Which occupied and virtual blocks of T1 and T2 matter: 8 electrons in 7 orbitals of peroxynitrous acid with its O1–O2–N angle at 120°

Peroxynitrous acid (HNO₃, SMILES OON=O, with its heavy atoms numbered from the left), with its O1–O2–N angle set to 120°. Bond lengths in Å: O1–O2 1.56; O2–N 1.21; N–O4 1.18. We keep 8 electrons in 7 localized RHF/cc-pVDZ orbitals, and freeze the other 24. Filled in the mean field: 1 = σ(O2–N), 2 = σ(O1–O2), 3 = p(O2), 4 = π(N–O4). Empty: 5 = π*(N–O4), 6 = σ*(O1–O2), 7 = σ*(O2–N).

H = Σ h_pq E_pq + ½ Σ (pq|rs)(E_pq E_rs − δ_qr E_ps), where E_pq = a_p†a_q + b_p†b_q, and a and b annihilate up and down electrons. Our bounds are for this finite model, defined by these rounded integrals, with h_pq = h_qp, (pq|rs) = (qp|rs) = (rs|pq) and all others zero. Repulsion integrals under 15 were replaced by their mean field. All energies are in millihartree.
h11 = −5354, h22 = −4041, h33 = −4321, h44 = −3093, h55 = −3166, h66 = −3365, h77 = −3667, h12 = −172, h16 = 60, h17 = −356, h26 = 761, h27 = −85, h34 = −174, h35 = 282, h45 = −402, h67 = −36
(11|11) = 937, (11|22) = 516, (11|33) = 676, (11|44) = 390, (11|55) = 519, (11|66) = 498, (11|77) = 796, (22|22) = 683, (22|33) = 539, (22|44) = 246, (22|55) = 315, (22|66) = 638, (22|77) = 463, (33|33) = 728, (33|44) = 304, (33|55) = 415, (33|66) = 518, (33|77) = 605, (44|44) = 612, (44|55) = 542, (44|66) = 251, (44|77) = 424, (55|55) = 588, (55|66) = 322, (55|77) = 548, (66|66) = 644, (66|77) = 461, (77|77) = 760
(12|12) = 33, (13|13) = 71, (15|15) = 19, (16|16) = 24, (17|17) = 193, (23|23) = 26, (26|26) = 215, (27|27) = 21, (34|34) = 15, (35|35) = 76, (36|36) = 20, (37|37) = 31, (45|45) = 161, (57|57) = 32, (67|67) = 26
(11|17) = 57, (11|26) = −172, (11|27) = 34, (11|34) = 36, (11|35) = −44, (11|45) = 119, (11|67) = 25, (22|12) = 41, (22|16) = −30, (22|17) = 107, (22|26) = −32, (22|35) = −92, (22|45) = 44, (33|12) = 17, (33|17) = 133, (33|26) = −181, (33|35) = −124, (33|45) = 74, (33|67) = 40, (44|17) = −76, (44|26) = −34, (44|27) = 22, (44|35) = 78, (44|45) = −72, (55|17) = −80, (55|26) = −70, (55|27) = 27, (55|34) = 19, (55|35) = 59, (55|45) = 42, (66|12) = 22, (66|16) = −18, (66|17) = 99, (66|35) = −83, (66|45) = 46, (66|67) = 19, (77|16) = 19, (77|26) = −152, (77|27) = 27, (77|34) = 33, (77|35) = −19, (77|45) = 118, (77|67) = 25
(12|16) = −25, (12|17) = 27, (12|67) = −18, (13|37) = 30, (13|57) = −32, (15|37) = −16, (15|57) = −16, (16|67) = 18, (17|26) = −66, (17|27) = −21, (17|34) = −21, (17|35) = −90, (17|45) = −34, (17|67) = 22, (23|36) = −21, (26|35) = 47, (26|45) = −22, (26|67) = −25, (27|67) = −18, (34|45) = 44, (35|67) = −16, (47|57) = 16

We want the energy E of the lowest singlet to within 0.4, using only some blocks of the three-index conditions. A block takes each factor from one class of the mean field's orbitals: occupied (o), {1,2,3,4}; virtual (v), {5,6,7}. The variational 2-RDM (two-electron reduced density matrix) lower bound, or bootstrap, is a semidefinite program. Its unknowns are the one- and two-body moments (expectation values), and it minimizes ⟨H⟩ under conditions that the true state meets. The moments that it finds, the minimizer, need not be those of any state. They can be taken real, and averaged over spin rotations and the changes of orbitals' signs that leave H unchanged. We start with the sum rules ⟨N⟩ = 8, ⟨E_pq N⟩ = 8⟨E_pq⟩ and ⟨S²⟩ = 0, and with ⟨O†O⟩ ≥ 0 for every O that removes two electrons (the P condition), adds two (Q) or moves one (G). At each step we try further conditions, shortlist them, and from that list keep the cheapest that meets the target, or else the cheapest that gains at least nine tenths as much as the best. A new block can be a matrix of its own, or share one with other blocks, which adds the entries between them. If it joins the last matrix that we kept, we count only the rise in cost.

For orbital 1, say, α1 = a1†a1, β1 = b1†b1, α1′ = 1 − α1, n1 = E11, m1 = 2 − n1, S1 is its spin, and z1 and d1 project on zero and double occupation. A configuration lists the number of electrons in each orbital. The upper bound comes from a trial state, here the lowest singlet eigenvector, at −20369.789. Its main configurations, with their weights rounded down, are 2222000 92.2%, 2220200 2.8%, 2022020 2.5%, 1212101 0.44%, 0222002 0.33%, 2202200 0.26%. Numbers are computed in floating point unless they are called proved. Proved bounds are rounded outwards. Unproved energies and gains can be off by 1 in their last digit, as we round them so that they add up. Working uses the printed numbers, an expectation value given without working uses the unrounded moments, and a 0 may be a small number rounded.

Step 1. P, Q and G give −20376.545, which leaves a gap of 6.756. We show a few of the moments, rounded, in units of 10⁻⁴. We mostly pick ones that differ a lot from the trial state's, or that a test below depends on.
moment | meaning | trial state | minimizer
m3m4 | holes in p(O2) times holes in π(N–O4) | 14 | 219
m3n6 | holes in p(O2) times electrons in σ*(O1–O2) | 43 | 258
m4n5 | holes in π(N–O4) times electrons in π*(N–O4) | 1245 | 1333
m4n6 | holes in π(N–O4) times electrons in σ*(O1–O2) | 49 | 345
n5n6 | electrons in π*(N–O4) times electrons in σ*(O1–O2) | 83 | 426
E53² | a pair from p(O2) to π*(N–O4) | −1023 | −1295
E51E73 | electrons from σ(O2–N) to π*(N–O4) and from p(O2) to σ*(O2–N) | −350 | −47
Against the trial state, the minimizer changes the terms of H that move no electrons by +9.17. Among the others, it saves most on moving two electrons from σ(O2–N) and p(O2) to π*(N–O4) and σ*(O2–N) (−2.96), then a pair from p(O2) to π*(N–O4) (−2.07), then two electrons from σ(O1–O2) and p(O2) to π*(N–O4) and σ*(O1–O2) (−1.52).
With K = n5 + n6 + n7 electrons excited, ⟨K(K − 1)⟩/⟨K⟩ would be 1 for double excitations alone. It is 1.07 in the trial state and 1.69 in the minimizer, whose excitations come in larger bunches.

To find the numbered tests, we scan thousands of simple three-index inequalities at the minimizer, and pick a few that it breaks, favouring short ones with a large estimated gain.

Erdahl's T2 condition is ⟨O†O + OO†⟩ ≥ 0 for any sum O of products of a creator followed by two annihilators. The three-body terms cancel.
(1) This tests the amplitude for moving a pair from p(O2) to π*(N–O4) with the T2 operators u = b3†a4a5, v = b3†a3a4 and w = b5†a3a4, writing (u,v) for ⟨u†v + vu†⟩.
(u,u) = ⟨β3′α4α5 + β3α4′α5′⟩ = ⟨½ m4 − ¼ m3m4 + ¼ m3n5 − ¼ m4n5 + ⅓ S3·S4 + ⅓ S3·S5 + ⅓ S4·S5⟩ = ½(679) − ¼(219) + ¼(406) − ¼(1333) + ⅓(−7) + ⅓(−62) + ⅓(−18) = 24
(v,v) = ⟨α3β3′α4 + α3′β3α4′⟩ = ⟨½ m3 − z3 + ⅔ S3·S4⟩ = ½(247) − 72 + ⅔(−7) ≈ 47
(w,w) = ⟨α3α4β5′ + α3′α4′β5⟩ = ⟨1 − ½ m3 − ½ m4 − ½ n5 + ¼ m3m4 + ¼ m3n5 + ¼ m4n5 + ⅓ S3·S4 + ⅓ S3·S5 + ⅓ S4·S5⟩ = 10000 − ½(247) − ½(679) − ½(815) + ¼(219) + ¼(406) + ¼(1333) + ⅓(−7) + ⅓(−62) + ⅓(−18) = 9590
(u,v) = ⟨−a5†a3β3′ + a5†a3α4′⟩ = ⟨−½ E53m3 + ⅙ E53m4 + ⅙ E54E43⟩ = −½(−72) + ⅙(21) + ⅙(−37) ≈ 33
(u,w) = ⟨a5†b5†b3a3⟩ = ⟨½ E53²⟩ = ½(−1295) = −647.5
(v,w) = ⟨−b5†b3 + b5†b3α3′ + b5†b3α4′⟩ = ⟨−½ E53 + ½ E53m3 + ⅓ E53m4 − ⅙ E54E43⟩ = −½(565) + ½(−72) + ⅓(21) − ⅙(−37) ≈ −305
For O = 16u − 4v + w, (O,O) = 256(24) + 16(47) + 9590 − 128(33) + 32(−647.5) − 8(−305) = −6018, which is impossible. The trial state gives 886.

T1 is like T2, but for products of three annihilators.
(2) This tests the amplitude for moving a pair from p(O2) to π*(N–O4) with the T1 operators u = a4a5b5, v = a3a5b5 and w = a3b3a4.
(u,u) = ⟨α4α5β5 + α4′α5′β5′⟩ = ⟨½ m4 + d5 − ½ m4n5⟩ = ½(679) + 354 − ½(1333) = 27
(v,v) = ⟨α3α5β5 + α3′α5′β5′⟩ = ⟨½ m3 + d5 − ½ m3n5⟩ = ½(247) + 354 − ½(406) = 274.5
(w,w) = ⟨α3β3α4 + α3′β3′α4′⟩ = ⟨1 − m3 − ½ m4 + z3 + ½ m3m4⟩ = 10000 − 247 − ½(679) + 72 + ½(219) = 9595
(u,v) = ⟨−a4†a3 + a4†a3α5 + a4†a3β5⟩ = ⟨−½ E43 + ½ E43n5⟩ = −½(102) + ½(220) = 59
(u,w) = ⟨a5†b5†b3a3⟩ = ⟨½ E53²⟩ = ½(−1295) = −647.5
(v,w) = ⟨−a5†b5†b3a4⟩ = ⟨−½ E53E54⟩ = −½(495) = −247.5
For O = 16u − 2v + w, (O,O) = 256(27) + 4(274.5) + 9595 − 64(59) + 32(−647.5) − 4(−247.5) = −5901, which is impossible. The trial state gives 1208.

A condition's cost is its number of Lagrange multipliers: one for an equation or inequality, and r(r + 1)/2 for each spin block with r rows, which makes 3724 for P, Q and G. Its least eigenvalue is that of its matrix at the current minimizer, in the moments' units, with a row for each distinct product of operators. Its gain is the rise in the bound when we add it and solve again.
condition | cost | least eigenvalue | gain
T1 on ooo | 220 | 9311 | 0.000
T1 on oov | 1347 | −29 | 1.035
T1 on ovv | 744 | −27 | 0.627
T1 on vvv | 37 | 9309 | 0.000
T2 on o†oo | 2380 | −4.1 | 0.002
T2 on o†ov | 5832 | −33 | 1.348
T2 on o†vv | 744 | 9256 | 0.000
T2 on v†oo | 1347 | 9257 | 0.000
T2 on v†ov | 3294 | −31 | 0.627
T2 on v†vv | 423 | 15 | 0.000
We keep T2 on o†ov, and the gap falls to 5.408.

Step 2.
moment | meaning | trial state | minimizer
m4n5 | holes in π(N–O4) times electrons in π*(N–O4) | 1245 | 1350
m4n6 | holes in π(N–O4) times electrons in σ*(O1–O2) | 49 | 254
n5n6 | electrons in π*(N–O4) times electrons in σ*(O1–O2) | 83 | 290
n6n7 | electrons in σ*(O1–O2) times electrons in σ*(O2–N) | 28 | 181
E51E73 | electrons from σ(O2–N) to π*(N–O4) and from p(O2) to σ*(O2–N) | −350 | −122
⟨K(K − 1)⟩/⟨K⟩ is 1.52, against 1.07 in the trial state.

(3) This tests the amplitude for moving a pair from p(O2) to π*(N–O4) with the T1 operators u = a4a5b5, v = b3a4a5 and w = a3b3a4.
(u,u) = ⟨α4α5β5 + α4′α5′β5′⟩ = ⟨½ m4 + d5 − ½ m4n5⟩ = 27
(v,v) = ⟨β3α4α5 + β3′α4′α5′⟩ = ⟨½ n5 + ¼ m3m4 − ¼ m3n5 − ¼ m4n5 − ⅓ S3·S4 − ⅓ S3·S5 + ⅓ S4·S5⟩ = 46
(w,w) = ⟨α3β3α4 + α3′β3′α4′⟩ = ⟨1 − m3 − ½ m4 + z3 + ½ m3m4⟩ = 9567
(u,v) = ⟨−b5†b3α4′ + b5†b3α5⟩ = ⟨½ E53n5 − ⅓ E53m4 + ⅙ E54E43⟩ = −37
(u,w) = ⟨a5†b5†b3a3⟩ = ⟨½ E53²⟩ = −579
(v,w) = ⟨a5†a3 − a5†a3β3′ − a5†a3α4′⟩ = ⟨½ E53 − ½ E53m3 − ⅙ E53m4 − ⅙ E54E43⟩ = 293
For O = 19u + 7v + w, (O,O) = 361(27) + 49(46) + 9567 + 266(−37) + 38(−579) + 14(293) = −6174, which is impossible. The trial state gives 3535.

(4) This tests the amplitude for moving a pair from σ*(O1–O2) to σ*(O2–N) with the T2 operators u = b6†a1a7, v = b7†a6a7 and w = b7†a1a6.
(u,u) = ⟨α1β6′α7 + α1′β6α7′⟩ = ⟨½ n7 + ¼ m1n6 − ¼ m1n7 − ¼ n6n7 + ⅓ S1·S6 + ⅓ S1·S7 + ⅓ S6·S7⟩ = ½(180) + ¼(122) − ¼(258) − ¼(181) + ⅓(6) + ⅓(−52) + ⅓(−6) ≈ −6.6, which is already impossible
(v,v) = ⟨α6α7β7′ + α6′α7′β7⟩ = ⟨½ n7 − d7 + ⅔ S6·S7⟩ = ½(180) − 57 + ⅔(−6) = 29
(w,w) = ⟨α1α6β7′ + α1′α6′β7⟩ = ⟨½ n6 − ¼ m1n6 + ¼ m1n7 − ¼ n6n7 + ⅓ S1·S6 + ⅓ S1·S7 + ⅓ S6·S7⟩ = ½(705) − ¼(122) + ¼(258) − ¼(181) + ⅓(6) + ⅓(−52) + ⅓(−6) ≈ 324
(u,v) = ⟨−a6†b6†b7a1⟩ = ⟨−½ E61E67⟩ = −½(−30) = 15
(u,w) = ⟨−a7†b7†b6a6⟩ = ⟨−½ E76²⟩ = −½(104) = −52
(v,w) = ⟨−a7†a1α6 + a7†a1β7⟩ = ⟨½ E71n7 − ⅙ E71n6 + ⅙ E61E76⟩ = ½(−6) − ⅙(29) + ⅙(−49) = −16
For O = 8u − 2v + w, (O,O) = 64(−6.6) + 4(29) + 324 − 32(15) + 16(−52) − 4(−16) ≈ −1230, which is impossible. The trial state gives 532.

From here on we list a block on its own only if its least eigenvalue is negative, and among the six lowest for single blocks. We try only a few shared matrices: up to five that add a block to the last matrix that we kept and, from step 3, up to two that pair new blocks of the other type, T1 or T2. Where there are more to choose from, we compare their least eigenvalues, and favour low ones. We solve with 14 conditions, and list 8.
condition | cost | least eigenvalue | gain
T1 on oov | 1347 | −17 | 0.545
T1 on ovv | 744 | −20 | 0.156
T2 on v†ov | 3294 | −20 | 0.506
T2 on o†ov and o†oo in one matrix | 9676 | −31 | 1.044
T2 on o†ov and o†vv in one matrix | 4776 | −9.4 | 0.324
T2 on o†ov and v†oo in one matrix | 6819 | −40 | 1.096
T2 on o†ov and v†ov in one matrix | 11934 | −28 | 1.741
T2 on o†ov and v†vv in one matrix | 3447 | −15 | 0.921
We keep T2 on o†ov and v†ov in one matrix, and the gap falls to 3.667.

Step 3.
moment | meaning | trial state | minimizer
m1m4 | holes in σ(O2–N) times holes in π(N–O4) | 13 | 97
m4n5 | holes in π(N–O4) times electrons in π*(N–O4) | 1245 | 1325
m4n6 | holes in π(N–O4) times electrons in σ*(O1–O2) | 49 | 172
n5n6 | electrons in π*(N–O4) times electrons in σ*(O1–O2) | 83 | 232
E51E73 | electrons from σ(O2–N) to π*(N–O4) and from p(O2) to σ*(O2–N) | −350 | −188
⟨K(K − 1)⟩/⟨K⟩ is 1.38, against 1.07 in the trial state.

(5) This tests the amplitude for moving two electrons from σ(O2–N) and p(O2) to π*(N–O4) and σ*(O2–N) with the T2 operators u = b1†a4a5 and v = b7†a3a4.
(u,u) = ⟨β1′α4α5 + β1α4′α5′⟩ = ⟨½ m4 − ¼ m1m4 + ¼ m1n5 − ¼ m4n5 + ⅓ S1·S4 + ⅓ S1·S5 + ⅓ S4·S5⟩ = ½(687) − ¼(97) + ¼(111) − ¼(1325) + ⅓(0) + ⅓(8) + ⅓(−20) = 11.75
(v,v) = ⟨α3α4β7′ + α3′α4′β7⟩ = ⟨1 − ½ m3 − ½ m4 − ½ n7 + ¼ m3m4 + ¼ m3n7 + ¼ m4n7 + ⅓ S3·S4 + ⅓ S3·S7 + ⅓ S4·S7⟩ = 10000 − ½(221) − ½(687) − ½(180) + ¼(111) + ¼(108) + ¼(115) + ⅓(−5) + ⅓(13) + ⅓(−5) = 9540.5
(u,v) = ⟨a5†b7†b1a3⟩ = ⟨⅙ E51E73 + ⅓ E71E53⟩ = ⅙(−188) + ⅓(1336) = 414
For O = 20u − v, (O,O) = 400(11.75) + 9540.5 − 40(414) = −2319.5, which is impossible. The trial state gives 1276.

(6) This tests the amplitude for moving a pair from p(O2) to π*(N–O4) with the T1 operators u = a4a5b5, v = a4b4a5 and w = a3b3a4.
(u,u) = ⟨α4α5β5 + α4′α5′β5′⟩ = ⟨½ m4 + d5 − ½ m4n5⟩ = ½(687) + 348 − ½(1325) = 29
(v,v) = ⟨α4β4α5 + α4′β4′α5′⟩ = ⟨½ n5 + z4 − ½ m4n5⟩ = ½(823) + 308 − ½(1325) = 57
(w,w) = ⟨α3β3α4 + α3′β3′α4′⟩ = ⟨1 − m3 − ½ m4 + z3 + ½ m3m4⟩ = 10000 − 221 − ½(687) + 57 + ½(111) = 9548
(u,v) = ⟨b5†b4α4′ − b5†b4α5⟩ = ⟨−½ E54n5 + ½ E54m4⟩ = −½(−94) + ½(−125) = −15.5
(u,w) = ⟨a5†b5†b3a3⟩ = ⟨½ E53²⟩ = ½(−1135) = −567.5
(v,w) = ⟨−a5†b4†b3a3⟩ = ⟨−½ E43E53⟩ = −½(33) = −16.5
For O = 17u + 4v + w, (O,O) = 289(29) + 16(57) + 9548 + 136(−15.5) + 34(−567.5) + 8(−16.5) = −2694, which is impossible. The trial state gives 2383.

We solve with 14 conditions, and list 8.
condition | cost | least eigenvalue | gain
T1 on oov | 1347 | −5.9 | 0.110
T1 on ovv | 744 | −6.1 | 0.031
T2 on o†ov, v†ov and o†oo in one matrix | 15148 | −20 | 1.097
T2 on o†ov, v†ov and o†vv in one matrix | 7800 | −6.6 | 0.357
T2 on o†ov, v†ov and v†oo in one matrix | 10923 | −35 | 0.926
T2 on o†ov, v†ov and v†vv in one matrix | 5715 | −8.5 | 0.539
T1 on ooo and ovv in one matrix | 1732 | −23 | 0.755
T1 on oov and ovv in one matrix | 4035 | −12 | 0.468
We keep T2 on o†ov, v†ov and o†oo in one matrix, and the gap falls to 2.570.

Step 4.
moment | meaning | trial state | minimizer
n6 | electrons in σ*(O1–O2) | 599 | 648
m4n5 | holes in π(N–O4) times electrons in π*(N–O4) | 1245 | 1296
n6n7 | electrons in σ*(O1–O2) times electrons in σ*(O2–N) | 28 | 80
E53² | a pair from p(O2) to π*(N–O4) | −1023 | −1081
E51E73 | electrons from σ(O2–N) to π*(N–O4) and from p(O2) to σ*(O2–N) | −350 | −281
Against the trial state, the minimizer changes the terms of H that move no electrons by +5.40. Among the others, it saves most on moving two electrons from σ(O2–N) and p(O2) to π*(N–O4) and σ*(O2–N) (−1.25), then a pair from π(N–O4) to π*(N–O4) (−0.97), then an electron from σ(O1–O2) to σ*(O1–O2) (−0.95).

(7) This tests the amplitude for moving a pair from p(O2) to π*(N–O4) with the T1 operators u = a4a5b5, v = a3a5b5 and w = a3b3a4.
(u,u) = ⟨α4α5β5 + α4′α5′β5′⟩ = ⟨½ m4 + d5 − ½ m4n5⟩ = 34
(v,v) = ⟨α3α5β5 + α3′α5′β5′⟩ = ⟨½ m3 + d5 − ½ m3n5⟩ = 305
(w,w) = ⟨α3β3α4 + α3′β3′α4′⟩ = ⟨1 − m3 − ½ m4 + z3 + ½ m3m4⟩ = 9543
(u,v) = ⟨−a4†a3 + a4†a3α5 + a4†a3β5⟩ = ⟨−½ E43 + ½ E43n5⟩ = 56
(u,w) = ⟨a5†b5†b3a3⟩ = ⟨½ E53²⟩ = −541
(v,w) = ⟨−a5†b5†b3a4⟩ = ⟨−½ E53E54⟩ = −253
For O = 20u − 3v + w, (O,O) = 400(34) + 9(305) + 9543 − 120(56) + 40(−541) − 6(−253) = −954, which is impossible. The trial state gives 1310.

We solve with 12 conditions, and list 6.
condition | cost | least eigenvalue | gain
T1 on oov | 1347 | −0.71 | 0.007
T2 on o†ov, v†ov, o†oo and o†vv in one matrix | 10392 | −27 | 1.223
T2 on o†ov, v†ov, o†oo and v†oo in one matrix | 14427 | −18 | 0.855
T2 on o†ov, v†ov, o†oo and v†vv in one matrix | 7659 | −2.2 | 0.258
T1 on ooo and ovv in one matrix | 1732 | −13 | 0.336
T1 on oov and ovv in one matrix | 4035 | −2.3 | 0.066
The last addition has cut the gain of T1 on oov and ovv in one matrix from 0.468 to 0.066. We keep T2 on o†ov, v†ov, o†oo and o†vv in one matrix, and the gap falls to 1.347.

Step 5.
moment | meaning | trial state | minimizer
m3 | holes in p(O2) | 164 | 183
n6 | electrons in σ*(O1–O2) | 599 | 621
S5·S6 | spin correlation of π*(N–O4) and σ*(O1–O2) | −1 | −5
E62 | an electron from σ(O1–O2) to σ*(O1–O2) | 102 | 101
E71E53 | electrons from σ(O2–N) to σ*(O2–N) and from p(O2) to π*(N–O4) | 1286 | 1318

We solve with 10 conditions, and list 4.
condition | cost | least eigenvalue | gain
T2 on o†ov, v†ov, o†oo, o†vv and v†oo in one matrix | 16371 | −3.8 | 0.549
T2 on o†ov, v†ov, o†oo, o†vv and v†vv in one matrix | 8739 | −4.7 | 0.649
T1 on ooo and ovv in one matrix | 1732 | −1.0 | 0.004
T1 on oov and ovv in one matrix | 4035 | −0.94 | 0.012
We keep T2 on o†ov, v†ov, o†oo, o†vv and v†vv in one matrix, and the gap falls to 0.698.

Step 6.
moment | meaning | trial state | minimizer
m3 | holes in p(O2) | 164 | 177
n6 | electrons in σ*(O1–O2) | 599 | 612
S5·S6 | spin correlation of π*(N–O4) and σ*(O1–O2) | −1 | −6
E62 | an electron from σ(O1–O2) to σ*(O1–O2) | 102 | 98
E71E62 | electrons from σ(O2–N) to σ*(O2–N) and from σ(O1–O2) to σ*(O1–O2) | 779 | 799

We solve with 8 conditions, and list 4.
condition | cost | least eigenvalue | gain
T1 on oov | 1347 | −0.18 | 0.001
T2 on o†ov, v†ov, o†oo, o†vv, v†vv and v†oo in one matrix | 17829 | −2.7 | 0.413
T1 on ooo and ovv in one matrix | 1732 | −1.1 | 0.018
T1 on oov and ovv in one matrix | 4035 | −0.29 | 0.003
The last addition has raised the gain of T1 on ooo and ovv in one matrix from 0.004 to 0.018. We keep T2 on o†ov, v†ov, o†oo, o†vv, v†vv and v†oo in one matrix, and the gap falls to 0.285.

T2′ extends T2 by letting each of its two squares add its own single annihilators, on any of the same orbitals, to O.
These six additions cost 69874, and meet the target. For comparison, P, Q and G would leave 2.293 with all of T1 at a cost of 6958, or 0.285 with all of T2′ at a cost of 74781.

For the conditions that we kept, the Lagrange multipliers write H as a constant plus terms with nonnegative expectation values (a sum-of-squares certificate, too long to print). Rounding them and the trial state, checking in exact arithmetic and rounding the result outwards proves −20370.075 ≤ E ≤ −20369.789.
Evaluating the certificate in the trial state shows where the remaining gap is, rounded so as to add up: 0.007 in Q, 0.120 in G and 0.158 in T2 on o†ov, v†ov, o†oo, o†vv, v†vv and v†oo in one matrix. The other condition has under 0.001.